Barta bounds for the even (0,0) level of charges 4 and −1 in a plane at R = 1

An electron in ℝ² has H = −½Δ − 4/r_A + 1/r_B in atomic units, with A and B fixed 1 apart. With ξ = r_A+r_B and η = r_B−r_A, the even (0,0) state is f(ξ)g(η), where f has no node and g has no node. We enclose its energy E without any integral.

Bounds are rounded outwards (lower ones down, upper ones up). Gaps come from the printed bounds.

For E = −2p², 2r_Ar_B(H−E) acts on fg as the sum of
X = −(ξ²−1)∂² − ξ∂ + p²(ξ²−1) − 3ξ and Y = −(1−η²)∂² + η∂ + p²(1−η²) − 5η.
X's lowest eigenvalue α and Y's lowest β grow with p and cancel at this level, so α + β ≥ 0 at some p proves E ≥ −2p². By Barta's inequality they lie within the ranges of Xf/f and Yg/g for positive trial functions.

From below, take p = 3.94, t = (ξ−1)/(ξ+1) in [0,1), and f = (ξ+1)^(−0.119) e^(−3.94ξ)h(t). Then Xf/f has the term (7.88×0.381 − 3)ξ ≥ 0.00228, and the rest is 0.9972 − 0.0737t − [t(1−t)²h″ + (0.5 − 17.998t + 1.738t²)h′]/h. Put h = exp(∫v dt) with v = 0.005. That makes the rest
0.9947 + 0.0163t − 0.0086t² − (3×10⁻⁵)t³,
whose turning and end values are 0.9947 at t = 0, 1.0024 at 0.94 and 1.0024 at 1. Adding the ξ term's 0.00228, α ≥ 0.997.
Put g = exp(∫v dη) with v = 4.045 − 0.036η. Then Yg/g = 15.5236 − 5η − 15.5236η² − (1−η²)(16.3260 − 0.2912η + 0.0013η²) + η(4.045 − 0.036η)
= −0.8024 − 0.6638η + 0.7651η² − 0.2912η³ + 0.0013η⁴,
whose turning and end values are 0.9190 at η = −1, −0.9924 at 0.78, −0.9910 at 0.99 and −0.9910 at 1. So β ≥ −0.993, α + β ≥ 0.004, and E ≥ −2(3.94)² ≥ −31.048. Here and below, coefficients are shown rounded, but each step and value uses the exact ones.

From above, take p = 3.85, and f = (ξ+1)^(−0.12) e^(−3.85ξ). Then Xf/f has the term (7.7×0.38 − 3)ξ ≤ −0.074, and the rest is 0.984 − 0.074t, which runs from 0.984 at t = 0 to 0.910 at 1. Adding the ξ term's −0.074, α ≤ 0.91.
Put g = exp(∫v dη) with v = 5 − η. Then Yg/g = 14.823 − 5η − 14.823η² − (1−η²)(24 − 10η + η²) + η(5 − η)
= −9.178 + 10η + 7.178η² − 10η³ + η⁴,
whose turning and end values are −1.000 at η = −1, −11.371 at −0.38, −0.959 at 0.95 and −1.000 at 1. So β ≤ −0.95, α + β ≤ −0.04, and E ≤ −2(3.85)² ≤ −29.6.

At p = 3.94, α's floor 0.997 becomes 0.92 without the coefficient 0.005. At p = 3.94, β's floor −0.993 becomes −5.04 without the coefficient 4.045 and −1.12 without the coefficient −0.036.

Tuning p and the polynomials in the two exponents, of the listed degrees in t and η, gives these bounds on E. It starts from a fit to the finite-difference results below. The slack is how far the floors lie under α and β at the true p.
degrees | lower | upper | gap/(−E) | slack under α, β | time
0, 0 | −132 | none | – | 0.07, 4 | 5 ms
0, 1 | −31.7 | −17.8 | 45% | 0.07, 0.004 | 40 ms
1, 2 | −31.00 | −30.13 | 2.8% | 0.0002, 0.0005 | 80 ms
1, 3 | −30.997 | −30.915 | 0.26% | 0.0002, 7×10⁻⁵ | 0.1 s
2, 4 | −30.995 | −30.982 | 0.042% | 1×10⁻⁶, 2×10⁻⁵ | 0.1 s
3, 6 | −30.9949 | −30.9935 | 0.0045% | <10⁻⁶, 7×10⁻⁵ | 0.1 s
4, 8 | −30.99434 | −30.99416 | 0.00058% | <10⁻⁶, 6×10⁻⁵ | 0.3 s

Finite differences, uncertified, give E ≈ −30.9942 and α = −β ≈ 0.9941. At degree 2, the best Yg/g touches its floor at 0.82 (weight 0.35) and 1.00 (weight 0.65), the weights being the Lagrange multipliers of the search for the highest floor. As a distribution these have ⟨η⟩ = 0.94 and ⟨η²⟩ = 0.89, against the true 0.94 and 0.88.